Ground-state bootstrap of a star of double wells

On the whole of ℝ⁴, with ħ = 1, H = ½(p_x² + p_y² + p_z² + p_w²) + V and
  V = −0.5(x² + y² + z² + w²) + 0.25(x⁴ + y⁴ + z⁴ + w⁴) + 0.5(x²w² + x²y² + x²z²) + 0.5(x + y + z + w).
Bound the ground energy E₀ on both sides.

Bounds, including derived ones, are rounded outwards (lower ones down, upper ones up). Widths and growth factors come from the printed numbers.

Expanded, V = 0.25x⁴ + 0.5x²y² + 0.5x²z² + 0.5x²w² + 0.25y⁴ + 0.25z⁴ + 0.25w⁴ − 0.5x² − 0.5y² − 0.5z² − 0.5w² + 0.5x + 0.5y + 0.5z + 0.5w. The ground state is invariant under (z, w) → (w, z) and (y, z) → (z, y). The partial derivatives of V are
  V_x = x³ + xy² + xz² + xw² − x + 0.5
  V_y = x²y + y³ − y + 0.5
  V_z = x²z + z³ − z + 0.5
  V_w = x²w + w³ − w + 0.5
Stationarity, ⟨[H, O]⟩ = 0, gives
  O = xp_x: ⟨p_x²⟩ = ⟨x⁴⟩ + ⟨x²y²⟩ + ⟨x²z²⟩ + ⟨x²w²⟩ − ⟨x²⟩ + 0.5⟨x⟩
  O = yp_y: ⟨p_y²⟩ = ⟨x²y²⟩ + ⟨y⁴⟩ − ⟨y²⟩ + 0.5⟨y⟩
  O = p_x: ⟨x³⟩ + ⟨xy²⟩ + ⟨xz²⟩ + ⟨xw²⟩ − ⟨x⟩ + 0.5 = 0
  O = p_y: ⟨x²y⟩ + ⟨y³⟩ − ⟨y⟩ + 0.5 = 0
  O = xp_y − yp_x: −⟨xyz²⟩ − ⟨xyw²⟩ + 0.5⟨x⟩ − 0.5⟨y⟩ = 0
  O = xp_z − zp_x: −⟨xy²z⟩ − ⟨xzw²⟩ + 0.5⟨x⟩ − 0.5⟨z⟩ = 0
So E₀ = ⟨ε⟩, with ε = 0.75x⁴ + 1.5x²y² + 1.5x²z² + 1.5x²w² + 0.75y⁴ + 0.75z⁴ + 0.75w⁴ − x² − y² − z² − w² + 0.75x + 0.75y + 0.75z + 0.75w.

Every state has ⟨O†O⟩ ≥ 0, and the ground state also has ⟨O†[H, O]⟩ ≥ 0, as O cannot lower its energy. For O = ∂_x + W, with a polynomial W, these are ⟨P⟩ ≥ 0 and ⟨N⟩ ≥ 0, where
  P = xV_x + W² − W_x, N = ½V_xx − 2WV_x + 0.5|∇W|², and likewise in the other variables.

From below:
  O = ∂_x + 0.4 + x − 0.1x² − 0.1xy − 0.1xz − 0.1xw − 0.1y² − 0.1z² − 0.1w²: P₁ = 1.01x⁴ + 0.02x³y + 0.02x³z + 0.02x³w + 1.03x²y² + 0.02x²yz + 0.02x²yw + 1.03x²z² + 0.02x²zw + 1.03x²w² + 0.02xy³ + 0.02xy²z + 0.02xy²w + 0.02xyz² + 0.02xyw² + 0.02xz³ + 0.02xz²w + 0.02xzw² + 0.02xw³ + 0.01y⁴ + 0.02y²z² + 0.02y²w² + 0.01z⁴ + 0.02z²w² + 0.01w⁴ − 0.2x³ − 0.2x²y − 0.2x²z − 0.2x²w − 0.2xy² − 0.2xz² − 0.2xw² − 0.08x² − 0.08xy − 0.08xz − 0.08xw − 0.08y² − 0.08z² − 0.08w² + 1.5x + 0.1y + 0.1z + 0.1w − 0.84
  O = ∂_y + 0.6 − 0.1x + 0.4y − 0.2x² − 0.1xy − 0.4y²: P₂ = 0.04x⁴ + 0.04x³y + 1.17x²y² + 0.08xy³ + 1.16y⁴ + 0.04x³ − 0.14x²y − 0.32y³ − 0.23x² − 0.2xy − 1.32y² − 0.02x + 1.78y − 0.04
  O = ∂_z + 0.6 − 0.1x + 0.4z − 0.2x² − 0.1xz − 0.4z²: P₃ = 0.04x⁴ + 0.04x³z + 1.17x²z² + 0.08xz³ + 1.16z⁴ + 0.04x³ − 0.14x²z − 0.32z³ − 0.23x² − 0.2xz − 1.32z² − 0.02x + 1.78z − 0.04
  O = ∂_w + 0.6 − 0.1x + 0.4w − 0.2x² − 0.1xw − 0.4w²: P₄ = 0.04x⁴ + 0.04x³w + 1.17x²w² + 0.08xw³ + 1.16w⁴ + 0.04x³ − 0.14x²w − 0.32w³ − 0.23x² − 0.2xw − 1.32w² − 0.02x + 1.78w − 0.04
  ε − 0.5P₁ − 0.5P₂ − 0.5P₃ − 0.5P₄ = 0.185x⁴ − 0.03x³y − 0.03x³z − 0.03x³w + 0.4x²y² − 0.01x²yz − 0.01x²yw + 0.4x²z² − 0.01x²zw + 0.4x²w² − 0.05xy³ − 0.01xy²z − 0.01xy²w − 0.01xyz² − 0.01xyw² − 0.05xz³ − 0.01xz²w − 0.01xzw² − 0.05xw³ + 0.165y⁴ − 0.01y²z² − 0.01y²w² + 0.165z⁴ − 0.01z²w² + 0.165w⁴ + 0.04x³ + 0.17x²y + 0.17x²z + 0.17x²w + 0.1xy² + 0.1xz² + 0.1xw² + 0.16y³ + 0.16z³ + 0.16w³ − 0.615x² + 0.14xy + 0.14xz + 0.14xw − 0.3y² − 0.3z² − 0.3w² + 0.03x − 0.19y − 0.19z − 0.19w + 0.48
This is −0.22 plus a sum of squares, whose exact Gram matrix has size 12.
Hence E₀ ≥ −0.22.

From above:
  O = ∂_x + 1.7x: N₅ = −3.4x⁴ − 3.4x²y² − 3.4x²z² − 3.4x²w² + 4.9x² + 0.5y² + 0.5z² + 0.5w² − 1.7x + 0.945
  O = ∂_y + 1.6y: N₆ = −3.2x²y² − 3.2y⁴ + 0.5x² + 4.7y² − 1.6y + 0.78
  O = ∂_z + 1.6z: N₇ = −3.2x²z² − 3.2z⁴ + 0.5x² + 4.7z² − 1.6z + 0.78
  O = ∂_w + 1.6w: N₈ = −3.2x²w² − 3.2w⁴ + 0.5x² + 4.7w² − 1.6w + 0.78
  −ε − 0.27N₅ − 0.32N₆ − 0.32N₇ − 0.32N₈ + 0.16V_x + 0.41V_y + 0.41V_z + 0.41V_w = 0.168x⁴ + 0.442x²y² + 0.442x²z² + 0.442x²w² + 0.274y⁴ + 0.274z⁴ + 0.274w⁴ + 0.16x³ + 0.41x²y + 0.41x²z + 0.41x²w + 0.16xy² + 0.16xz² + 0.16xw² + 0.41y³ + 0.41z³ + 0.41w³ − 0.803x² − 0.639y² − 0.639z² − 0.639w² − 0.451x − 0.648y − 0.648z − 0.648w − 0.30895
This is −2.4 plus a sum of squares, whose exact Gram matrix has size 12.
Hence E₀ ≤ 2.4.

Give weight 1 to x, y, z and w and weight 2 to each momentum. Both conditions, for all O up to a total weight, and stationarity, for products of two such O, form a semidefinite program in the moments. Its least and greatest ⟨H⟩ bound E₀, and its duals are checked exactly. The width between the bounds is relative to the zero-point energy, E₀ − min V ≈ 2.93.

constraints | free moments | lower | upper | width | seconds
⟨V⟩ with position moments only | 24 | −2.4438 | none | — | 0.04
weight 2, without ⟨O†[H, O]⟩ ≥ 0 | 21 | −0.09 | none | — | 0.06
weight 2 (19 operators) | 32 | −0.09 | 1.74 | 0.62 | 0.1
weight 3 (55 operators) | 107 | 0.468 | 0.586 | 0.040 | 2
weight 4 (140 operators) | 244 | 0.49011 | 0.4945 | 0.0015 | 59

Trial states give E₀ ≤ 0.520 (Hartree product) and E₀ ≤ 0.49036 (15 oscillator states a variable). The bootstrap's upper bound passes the first at weight 4.

With constraints left out at weight 3, each bound's distance from the opposite end of the best interval, [0.49011, 0.49036], grows by the factor in brackets:

restriction | lower | upper
no O above weight 2 mixes three variables | 0.467 (×1.0) | 0.587 (×1.0)
⟨O†O⟩ only without momenta | −1.39 (×84) | 1.60 (×12)
⟨O†O⟩ only to weight 2 | −0.09 (×26) | 1.68 (×12)
no O of weight 3 acts on x | 0.26 (×10) | 1.08 (×6.2)
no O of weight 3 acts on y, z or w | −0.04 (×24) | 1.72 (×13)

The same constraints bound other means. The further columns are uncertified.

mean of | certified at weight 3 | a loose optimum at weight 2, without ⟨O†[H, O]⟩ ≥ 0 | Hartree product state
x | [−0.261, −0.216] | −0.17 | −0.22
y | [−0.613, −0.543] | −0.24 | −0.57
x² | [0.377, 0.428] | 0.48 | 0.37
y² | [0.769, 0.849] | 0.93 | 0.78
xy | [0.103, 0.137] | 0.013 | 0.12
zw | [0.28, 0.40] | 0.059 | 0.32
x⁴ | [0.40, 0.53] | 0.97 | 0.38
p_x² | [0.751, 0.804] | 0.55 | 0.78

O = z − w + 0.02xz − 0.02xw − 0.01yz + 0.01yw + 0.2z² − 0.2w² − 0.05x²z + 0.05x²w has zero mean, ⟨O[H, O]⟩ ≤ 0.6657 and ⟨O²⟩ ≥ 0.5648, so E₁ − E₀ ≤ 1.179 (diagonalization gives 0.991). The variance of y is at least 0.393, so the dipole sum rule makes its polarizability at least 4 × 0.393² ≥ 0.617. The harmonic approximation min V + ½Σω, with min V ≈ −2.444 and ω ≈ 1.61, 1.79, 1.79, 1.97, gives 1.136, which is provably too high.